Bounds from concavity in the Hubbard model on the honeycomb lattice at n = 1

Spin-½ electrons move on an infinite two-dimensional lattice with sites A and B in each cell. Each cell's bonds, with the far end's cell offset in brackets, are A–B, B–A(1,0), B–A(0,1). Each site has three bonds.

  H = −Σ_bonds t T_ij + Σ_sites (U/2) q_i²,

with T_ij = Σ_σ (c†_iσ c_jσ + h.c.) and q_i = n_i − 1. Here t = 1 and U = 1. There is n = 1 electron per site, and e is the ground-state energy per site. What do energy bounds at other values of U prove about w = ⟨∂H/∂U⟩ per site, in any ground state at U = 1?

Bounds on e and w are rounded outwards (lower ones down, upper ones up), and a tiny safety margin can shift even round values. Gaps come from the printed numbers.

Here w = 0.5⟨q_i²⟩, averaged over equivalent terms. The ground state at U = 1 is a trial state at any other U, so e(U) ≤ e(1) + (U − 1)w. A lower bound at a larger U therefore limits w from below, and one at a smaller U from above.

Lower bounds come from Anderson's argument. In a symmetry-averaged state equivalent terms have equal means, so one cell of H has the same mean as any cluster operator h with the same total coefficient for each type of term. That mean is at least the lowest level of h over all particle numbers. All sites are equivalent. The coefficients are optimized on the sites A00 B00 A01 A10, and then on A01 B01 A02 A10 B10 A11 B11 A20, there with T_ij and S_i·S_j allowed on further pairs (S_i the spin at i), in 17 s a point. Sites are named by position, so B10 is site B of cell (1,0). Upper bounds are from mean-field states or strips in matrix-product states of bond dimension up to 64. The gap between the two is given relative to the energy that the upper bound gains over uncorrelated sites, filled at random so as to minimize just the on-site terms. These have energy 0.

At U = 1, with sites numbered from 1 as listed, the coefficients on four sites round to
  h = −3(T_12 + T_23 + T_24)/3 + q_2².
With 0, 1, 2, … electrons the lowest levels are about 1.00, −1.30, −3.000, −3.000, −3.000, −3.000, −3.000, −1.30, 1.00. The proved minimum gives e ≥ −3.0001/2 ≥ −1.501.

At U = 2, the coefficients on four sites round to
  h = −3(T_12 + T_23 + T_24)/3 + 2 q_2².
The levels are about 2.00, −1.00, −2.606, −2.606, −2.606, −2.606, −2.606, −1.00, 2.00. The proved minimum gives e ≥ −2.6056/2 ≥ −1.303.

The table's other lower bounds, including all those on 8 sites, come from separate certificates that are not shown. Unless stated otherwise, what follows uses the better lower bound in each row.
U | lower bound, 4 sites | lower bound, 8 sites | upper bound | gap
0 | −1.733 | −1.641 | – | –
0.25 | −1.671 | −1.580 | – | –
0.5 | −1.612 | −1.520 | −1.449 | 4.9%
0.75 | −1.555 | −1.463 | – | –
1 | −1.501 | −1.407 | −1.324 | 6.3%
1.5 | −1.398 | −1.300 | – | –
2 | −1.303 | −1.201 | −1.074 | 12%
3 | −1.138 | −1.024 | – | –
4 | −1.001 | −0.873 | – | –

The chords from U = 1 are:
  to 0: w ≤ (−1.324 + 1.641) ≤ 0.317
  to 0.25: w ≤ (−1.324 + 1.580)/0.75 ≤ 0.342
  to 0.5: w ≤ (−1.324 + 1.520)/0.5 ≤ 0.392
  to 0.75: w ≤ (−1.324 + 1.463)/0.25 ≤ 0.556
  to 1.5: w ≥ (−1.300 + 1.324)/0.5 ≥ 0.048
  to 2: w ≥ (−1.201 + 1.324) ≥ 0.123
  to 3: w ≥ (−1.024 + 1.324)/2 ≥ 0.150
  to 4: w ≥ (−0.873 + 1.324)/3 ≥ 0.150
So 0.150 ≤ w ≤ 0.317, from U = 4 and 0. The trial state has 0.250 (uncertified). With four sites the range is 0.107 to 0.409. The short chord to 1.5 is not the best, and over so small a step the gap 0.083 amounts to 0.17 in w.

At U = 0.5 the best chords go to 3 and 0: w ≥ (−1.024 + 1.449)/2.5 ≥ 0.170 and w ≤ (−1.449 + 1.641)/0.5 ≤ 0.384, against 0.250 in the trial state.
At U = 2 the best chords go to 4 and 0: w ≥ (−0.873 + 1.074)/2 ≥ 0.100 and w ≤ (−1.074 + 1.641)/2 ≤ 0.284, against 0.250 in the trial state.
These two ranges overlap, so they do not prove that w changes at all. Concavity also fills in the table: e(1.25) is at least the average of −1.407 and −1.300, so at least −1.354, and at most −1.324 + 0.25 × (0.317) ≤ −1.244.